Young-diagram inequalities for an SU(4) strip with two sites, two triangles and three squares per cell

For each n ∈ ℤ, the sites aₙ and bₙ have four states (colours), P swaps two sites, and

H = Σₙ [P(aₙ, bₙ) + P(bₙ, aₙ₊₁) + P(aₙ, bₙ₊₁) + P(bₙ, aₙ₊₂) + P(aₙ, aₙ₊₂)].

Bound the ground-state energy per cell, e, in exact rationals.

Bounds are rounded outwards (lower ones down, upper ones up). The gap and percentages come from the printed bounds.

Averaged over n, let x = ⟨P(aₙ, bₙ) + P(bₙ, aₙ₊₁)⟩/2, y = ⟨P(aₙ, bₙ₊₁) + P(bₙ, aₙ₊₂)⟩/2 and z = ⟨P(aₙ, aₙ₊₂)⟩, so that e = 2x + 2y + z. A block here is two groups of sites, with one coupling inside each and one between them. The sum P(A) of all swaps in a group equals Σ(column − row) over the boxes of its Young diagram, which has at most four rows and is written by row lengths. The swaps across are P(A; B) = P(A ∪ B) − P(A) − P(B), and α⊗β → γ gives the diagrams of A, B and A ∪ B. A block's lowest level, averaged over its images under the lattice's symmetries, is a linear inequality on the means, and a linear program combines these.

Single bonds give x ≥ −1, y ≥ −1 and z ≥ −1, so e ≥ −2 − 2 − 1 = −5. Such blocks of three or four gain nothing in x, y and z alone.

Blocks of five sites:
- P(a₁, a₂, a₃; b₁, b₂) is least for [21]⊗[11] → [2111], at −5 − 0 + 1 = −4, so 2x + y ≥ −2 (the last optimum had −3).
- P(a₁, b₁, b₄, a₅; a₃) is least for [211]⊗[1] → [2111], at −5 + 2 = −3, so y + z ≥ −3/2 (was −2).
Then e = (2x + y) + (y + z) ≥ −2 − 3/2 = −7/2 = −3.5. An optimal point is x = −2/3, y = −2/3, z = −5/6.

Blocks of six sites:
- P(a₁, b₁, b₂, b₃, b₄; a₃) is least for [221]⊗[1] → [2211], at −5 + 2 = −3, tied with [311]⊗[1] → [3111], so 2x + 2y + z ≥ −3 (was −7/2).
Then e = (2x + 2y + z) ≥ −3. An optimal point is x = −1/3, y = −1, z = −1/3.

All two-group blocks of up to six among nine consecutive sites (ordered a₁, b₁, a₂, …), with 12 unknowns, stay at −3.

From above, take products of antisymmetrized blocks. A swap is −1 inside one, and between blocks its mean is the chance of equal colours. Periods of 1, 2, 3 and 4 cells were searched.
- Single sites, repeated every three cells: give colour 1 to a₁, colour 2 to b₁, b₂, b₃, colour 3 to a₂ and colour 4 to a₃. Then x = 0, y = 0 and z = 0, so e ≤ 0.
- Pairs, repeated every four cells: antisymmetrize a₁b₁ in colours {1, 2}, a₂b₂ in colours {3, 4}, a₃b₃ in colours {3, 4} and a₄b₄ in colours {1, 2}. Then x = (−4×1 + 2×0 + 2×1/2)/8 = −3/8, y = (6×0 + 2×1/2)/8 = 1/8 and z = 0, so e ≤ −1/2 = −0.5.
- Up to four sites, repeated every four cells: antisymmetrize a₁b₁b₂a₃ in a singlet and a₂b₃a₄b₄ in a singlet. Then x = (−4×1 + 4×1/4)/8 = −3/8, y = (−3×1 + 5×1/4)/8 = −7/32 and z = (−2×1 + 2×1/4)/4 = −3/8, so e ≤ −25/16 = −1.5625.

Numerically, weighted clusters of 8 sites certify e ≥ −3.00001 (4 s), and a matrix-product state of bond dimension 32 certifies e ≤ −2.004 (20 s). The gap between the rational bounds −3 and −25/16 is 1.44, about 44% of the best upper bound's depth below the infinite-temperature energy of 1.25.

The matrix-product state has x = −0.527, y = −0.319 and z = −0.313 (uncertified).

With coupling J on the z bonds, e = 2x + 2y + Jz. Other blocks then matter too:
- P(a₁, b₁, b₂, b₃, a₅; a₃) is least for [221]⊗[1] → [2211], at −5 + 2 = −3, tied with [311]⊗[1] → [3111], so 2x + y + 2z ≥ −3.
- P(a₁, b₁, b₂, b₄, a₅; a₃) is least for [221]⊗[1] → [2211], at −5 + 2 = −3, tied with [311]⊗[1] → [3111], so x + 2y + 2z ≥ −3.

J | optimal x, y, z | e ≥
0 to 1 | −1/2, −1, 0 | −3
1 to 8/3 | −3/5, −3/5, −3/5 | −12/5 − (3/5)J
8/3 to 4 | −1/3, −1/3, −1 | −4/3 − J